Electron capture from hydrogen (n = 1) into V²²⁺ (n = 14)

An electron in ℝ³ has H = −½Δ − 23/r_A − 1/r_B in atomic units, with A and B fixed R apart. In ξ = (r_A+r_B)/R and η = (r_B−r_A)/R, the level 14rσ of VH²³⁺ has axial angular momentum m = 0, no node in ξ and 13 nodes in η, and 15tσ has one more in η (the names are those of the united atom). How close do their energies E come for 20 ≤ R ≤ 30?

Bounds are rounded outwards (lower ones down, upper ones up). Percentages and the tables' bounds on the gap come from the printed numbers.

A's n = 14 parabolic state with n₁ = 0, n₂ = 13 has E ≈ −1.349 − 1/R − 273/(23R²) − 151.7/R³, and B's n = 1 state with n₂ = 0 has E ≈ −1/2 − 23/R. To order 1/R these uncertified curves meet at 22/(333/392) = 25.9, and with all their terms at 25.1. Their combinations have 13 + 0 = 13 or 14 nodes in η.

With E = −2p²/R², 2r_Ar_B(H−E) is the sum of X = −∂(ξ²−1)∂ + p²(ξ²−1) − 24Rξ on ξ > 1 and Y = −∂(1−η²)∂ + p²(1−η²) − 22Rη on |η| < 1. Both levels use X's lowest eigenvalue α, with Y's 14th or 15th β. Those never coincide, so 14rσ and 15tσ can't cross. As α + β grows with p and vanishes at a level, the level is above a trial energy exactly when α + β > 0 there. On Laguerre and Legendre series, X and Y are diagonal plus a sum of squares. Dropping the squares beyond a cut gives exact floors under α and β, and zeroing the coefficients beyond it gives ceilings.
At R = 24.78 and p = 20.97, 14rσ has α ≤ −568.97 and β ≤ 568.90, so α + β ≤ −0.07, and 15tσ has α ≥ −568.98 and β ≥ 569.19, so α + β ≥ 0.21. In Y, 439.7(1−η²) − 545.2η crests at η = −0.62 with the value 608.7, 39.8 above 14rσ's β ≈ 568.9, so the electron has to tunnel from B to A.

At 24.78, cuts at N Laguerre and L Legendre terms give:
N | L | 14rσ | 15tσ | apart by at least | time
3 | 26 | [−4.84, −1.36] | [−3.67, −1.22] | overlap | 30 ms
3 | 29 | [−2.61, −1.43] | [−2.16, −1.31] | overlap | 30 ms
3 | 32 | [−1.67, −1.43] | [−1.50, −1.39] | overlap | 30 ms
3 | 35 | [−1.493, −1.431] | [−1.469, −1.425] | overlap | 40 ms
4 | 38 | [−1.43357, −1.43293] | [−1.43093, −1.43035] | 0.002 | 40 ms
5 | 41 | [−1.43305, −1.43303] | [−1.43047, −1.43045] | 0.00256 | 40 ms

From 20 to 30 the two trade places. The last column has each one's probability (uncertified) of being on B's side of the crest in Y's potential.
R | 14rσ | 15tσ | gap ≤ | on B
20 | [−1.66, −1.65] | [−1.49, −1.48] | 0.18 | 0.86, 0.06
24.5 | [−1.4427, −1.4426] | [−1.4337, −1.4336] | 0.0091 | 0.97, 0.03
24.7 | [−1.4354, −1.4353] | [−1.4319, −1.4318] | 0.0036 | 0.81, 0.19
24.78 | [−1.433037, −1.433036] | [−1.430456, −1.430455] | 0.00259 | 0.45, 0.55
24.85 | [−1.4319, −1.4318] | [−1.4285, −1.4284] | 0.0035 | 0.15, 0.85
25 | [−1.4305, −1.4304] | [−1.4232, −1.4231] | 0.0074 | 0.02, 0.97
30 | [−1.41, −1.40] | [−1.27, −1.26] | 0.15 | <0.01, >0.99

A table says nothing between its rows, but the product RE falls as R grows, by the virial theorem. So on a stretch [x, y] the gap is at least (y × 15tσ's floor at y − x × 14rσ's ceiling at x)/y. For instance,
on [27.5, 30], (27.5×1.41 − 30×1.27)/30 ≥ 0.0225;
on [26.3, 27.5], (26.3×1.422 − 27.5×1.339)/27.5 ≥ 0.0209;
on [25.59, 26.3], (25.59×1.426 − 26.3×1.378)/26.3 ≥ 0.00950;
on [24.8, 24.828], (24.8×1.4326 − 24.828×1.4292)/24.828 ≥ 0.00178;
on [24.777, 24.8], (24.777×1.4331 − 24.8×1.43)/24.8 ≥ 0.00177;
on [24.753, 24.777], (24.753×1.4337 − 24.777×1.4306)/24.777 ≥ 0.00171;
on [21.2, 23.12], (21.2×1.591 − 23.12×1.446)/23.12 ≥ 0.0128;
on [20, 21.2], (20×1.65 − 21.2×1.47)/21.2 ≥ 0.0866.
19 stretches prove a gap of at least 0.00150, 35 stretches (1.8 s) prove 0.00240, and 63 stretches (2.7 s) prove 0.00254. So the least gap is in [0.00254, 0.00259], which fixes it to 2.0%; its top end is 0.52% of hydrogen's n = 1 binding energy.

The slopes of the two series differ by 22/R² − 23.7/R³ − 455/R⁴ = 0.0330 at R = 24.8. With that, Landau–Zener theory (no bound) gives even odds of capture in one passage at the radial speed π(0.00259)²/(2 ln 2 × 0.0330) = 0.00046.